Boundary terms in a cluster bound for the t–J model on the chain of edge-sharing hexagons at n = 3/4

Spin-½ electrons move on an infinite one-dimensional lattice with sites A, B, C and D in each cell, and the operators c are projected so that no site is doubly occupied. Each cell's bonds, with the far end's cell offset in brackets, are of two types:
  α (legs): A–B, C–D, B–A(1), D–C(1), with t = 1, J = 0.2
  β (rungs): A–C, with t = 0.5, J = 0.05
Coordination numbers are 3 for A and C, and 2 for B and D.

  H = Σ_bonds [−t T_ij + J(S_i·S_j − (1/4) n_i n_j)],

with T_ij = Σ_σ (c†_iσ c_jσ + h.c.), n_i = n_i↑ + n_i↓ and S_i the spin at i. There are n = 3/4 electrons per site, or 3 per cell, and e is the ground-state energy per site.

Take the cluster A0 B0 C0 D0 A1 B1 C1, with sites numbered 1 to 7 in that order. Sites are named by position, so B1 is site B of cell 1. Which equalities between the means of equivalent operators raise its lower bound on e most, starting from equal weights?

Bounds are rounded outwards (lower ones down, upper ones up). Gaps and percentages come from the printed numbers.

Averaging a ground state over the lattice's symmetries keeps its energy and gives equivalent terms equal means. The equivalent sites are A ~ C and B ~ D. So if a cluster operator h has the same total coefficient, for each type of term, as one cell of H − μ Σ n_i, then 4e − 3μ = ⟨h⟩, which is at least the lowest level λ of h over all sectors of particle number and Sᶻ. Each bound has its own best μ, and a cluster's means refer to a mixture of the lowest states of h with the right density. The cluster has the bonds α 12 25 34 47 56, β 13 57. Equal weights give
  h = −0.8(T_12 + T_25 + T_34 + T_47 + T_56) − 0.25(T_13 + T_57) + 0.16(S_1·S_2 + S_2·S_5 + S_3·S_4 + S_4·S_7 + S_5·S_6) − 0.04(n_1 n_2 + n_2 n_5 + n_3 n_4 + n_4 n_7 + n_5 n_6) + 0.025(S_1·S_3 + S_5·S_7) − (1/160)(n_1 n_3 + n_5 n_7) − μ[0.5(n_1 + n_3 + n_5 + n_7) + (2/3)(n_2 + n_4 + n_6)],
and e ≥ −0.6170 at μ ≈ 1.61. The largest sector has 210 states. Some of the means that should agree are (uncertified)
  T_12 0.437, T_25 0.626, T_34 0.562, T_47 0.548, T_56 0.415;
  S_1·S_2 −0.265, S_2·S_5 −0.132, S_3·S_4 −0.264, S_4·S_7 −0.277, S_5·S_6 −0.316;
  n_1 n_2 0.538, n_2 n_5 0.361, n_3 n_4 0.431, n_4 n_7 0.441, n_5 n_6 0.524;
  T_13 0.186, T_57 0.203;
  S_1·S_3 −0.060, S_5·S_7 −0.001;
  n_1 n_3 0.607, n_5 n_7 0.478;
  n_1 0.823, n_3 0.748, n_5 0.646, n_7 0.757;
  n_2 0.711, n_4 0.681, n_6 0.877.

Upper bounds come from trial states. Uncorrelated sites, filled at random, have energy about −0.0299. A Fermi sea with one fixed spin direction on each site (a net spin of 0.38 per site) gives e ≤ −0.4616. Matrix-product states of bond dimension 16, 40 and 100 give e ≤ −0.5220, −0.5336 and −0.5370. A gap is the distance from a lower bound to −0.5370, relative to the energy −0.0299 + 0.5370 = 0.5071 gained over the uncorrelated sites.

If operators F and G are equivalent in the lattice, a multiple of F − G may be added to h, and the best one forces ⟨F⟩ = ⟨G⟩. We write S_ij = ½ c†_i σ c_j + h.c. (σ being the Pauli matrices). For the five types of operator whose means disagree most, among simple ones on up to three orbitals, imposing just the most violated relation gives
  n_4 T_37 − n_2 T_15, with mean 0.306: e ≥ −0.6147;
  T_37 − T_15, with mean 0.301: e ≥ −0.6147;
  n_1 T_37 − n_3 T_15, with mean 0.260: e ≥ −0.6145;
  S_5·S_12 − S_7·S_34, with mean 0.247: e ≥ −0.6133;
  n_6 n_7 − n_4 n_5, with mean 0.225: e ≥ −0.6082.
Each step below makes such trials and keeps the best, reoptimizing all coefficients. An arrow is a translation, and ~ another symmetry.
step | F | G | their sites | ⟨F⟩, ⟨G⟩ before | both after | lower bound | its rise as a share of the starting gap
1 | n_6 n_7 | n_4 n_5 | B1 C1 ~ D0 A1 | 0.661, 0.436 | 0.522 | −0.6082 | 11%
2 | S_5·S_12 | S_3·S_47 | A1 A0 B0 ~ C0 D0 C1 | −0.146, −0.453 | −0.238 | −0.6030 | 6.5%
3 | n_6 T_25 | n_2 T_56 | B1 B0 A1 ~ B0 A1 B1 | 0.561, 0.400 | 0.516 | −0.5999 | 3.9%
4 | n_1 n_3 | n_5 n_7 | A0 C0 → A1 C1 | 0.627, 0.448 | 0.529 | −0.5969 | 3.8%
5 | S_5·S_7 | S_1·S_3 | A1 C1 → A0 C0 | −0.011, −0.143 | −0.035 | −0.5957 | 1.5%
6 | T_67 | T_14 | B1 C1 ~ A0 D0 | 0.119, −0.043 | 0.021 | −0.5949 | 1.0%
7 | n_1 T_34 | n_5 T_47 | A0 C0 D0 ~ A1 D0 C1 | 0.418, 0.355 | 0.387 | −0.5942 | 0.9%
8 | n_5 S_1·S_7 | n_1 S_3·S_5 | A1 A0 C1 ~ A0 C0 A1 | 0.035, −0.022 | −0.002 | −0.5934 | 1.0%
9 | n_2 T_13 | n_2 T_57 | B0 A0 C0 ~ B0 A1 C1 | 0.254, 0.190 | 0.213 | −0.5928 | 0.8%
10 | n_7 S_5·S_6 | n_3 S_1·S_2 | C1 A1 B1 → C0 A0 B0 | −0.147, −0.201 | −0.170 | −0.5924 | 0.5%
11 | n_6 T_47 | n_4 T_56 | B1 D0 C1 ~ D0 A1 B1 | 0.409, 0.368 | 0.389 | −0.5921 | 0.4%
12 | S_1·S_23 | S_5·S_67 | A0 B0 C0 → A1 B1 C1 | −0.073, −0.112 | −0.083 | −0.5913 | 1.0%
13 | S_6·S_47 | S_4·S_56 | B1 D0 C1 ~ D0 A1 B1 | 0.011, −0.027 | −0.025 | −0.5912 | 0.1%
14 | S_2·S_7 | S_1·S_4 | B0 C1 ~ A0 D0 | 0.007, −0.031 | −0.008 | −0.5910 | 0.3%
15 | n_4 T_37 | n_2 T_15 | D0 C0 C1 ~ B0 A0 A1 | 0.242, 0.211 | 0.215 | −0.5909 | 0.1%

Steps 1, 2, 3, 6, 7, 8, 9, 10, 11, 12, 13, 14 and 15 bring in operators that h did not contain. Rounded to three decimals, the final certificate, at μ = 1.451, adds to h
  0.286(n_6 n_7 − n_4 n_5) + 0.059(S_5·S_12 − S_3·S_47) + 0.192(n_6 T_25 − n_2 T_56) + 0.193(n_1 n_3 − n_5 n_7) + 0.068(S_5·S_7 − S_1·S_3) + 0.033(T_67 − T_14) + 0.147(n_1 T_34 − n_5 T_47) + 0.023(n_5 S_1·S_7 − n_1 S_3·S_5) + 0.142(n_2 T_13 − n_2 T_57) + 0.065(n_7 S_5·S_6 − n_3 S_1·S_2) + 0.09(n_6 T_47 − n_4 T_56) + 0.158(S_1·S_23 − S_5·S_67) + 0.046(S_6·S_47 − S_4·S_56) + 0.037(S_2·S_7 − S_1·S_4) + 0.03(n_4 T_37 − n_2 T_15).
With 0, 1, 2, … electrons the lowest levels are about 0.00, −2.21, −4.30, −5.77, −6.52, −6.716, −6.716, −6.44. The proved minimum gives e ≥ [−6.7164 + 1.451 × 3]/4 ≥ −0.5909.

Optimizing the weights of H's terms imposes 20 relations and gives −0.5913. Whole families add to that:
family | more relations | lower bound | share of that gap closed
+ S_k·S_ij | 52 | −0.5886 | 5.0%
+ n_k T_ij | 52 | −0.5897 | 2.9%
+ n_k S_i·S_j | 52 | −0.5900 | 2.4%
+ T_ij | 6 | −0.5906 | 1.3%
+ S_i·S_j | 6 | −0.5909 | 0.7%
+ n_i n_j | 6 | −0.5910 | 0.6%
+ n_k n_i n_j | 16 | −0.5910 | 0.6%
+ the families on up to two orbitals together | 18 | −0.5899 | 2.6%
The single families' largest mismatches at the optimized weights are S_7·S_25 0.026 against S_7·S_56 −0.105; n_5 T_67 0.116 against n_3 T_14 −0.089; n_6 S_4·S_5 −0.003 against n_4 S_6·S_7 −0.107; T_67 0.142 against T_14 −0.065; S_2·S_7 0.013 against S_6·S_7 −0.126; n_4 n_5 0.560 against n_6 n_7 0.553; n_4 n_5 n_7 0.359 against n_5 n_6 n_7 0.353.

The gap 0.0529 of the bound −0.5899 splits among the terms of H by the difference of their uncertified means:
term | coefficient per site | mean in the bound | in the best trial state | part of the gap
T_ij on α bonds | −1 | 0.487 | 0.435 | 0.052
S_i·S_j on α bonds | 0.2 | −0.239 | −0.210 | 0.006
T_ij on β bonds | −0.125 | 0.220 | 0.254 | −0.004
Three smaller terms, not listed, make up −0.001.

Result: −0.5886 ≤ e ≤ −0.5370, a gap of 10%. The lower bound comes from adding the family S_k·S_ij, by a separate certificate that is not shown. The best mean-field energy found, −0.4616, is too high by 0.0754 to 0.1270.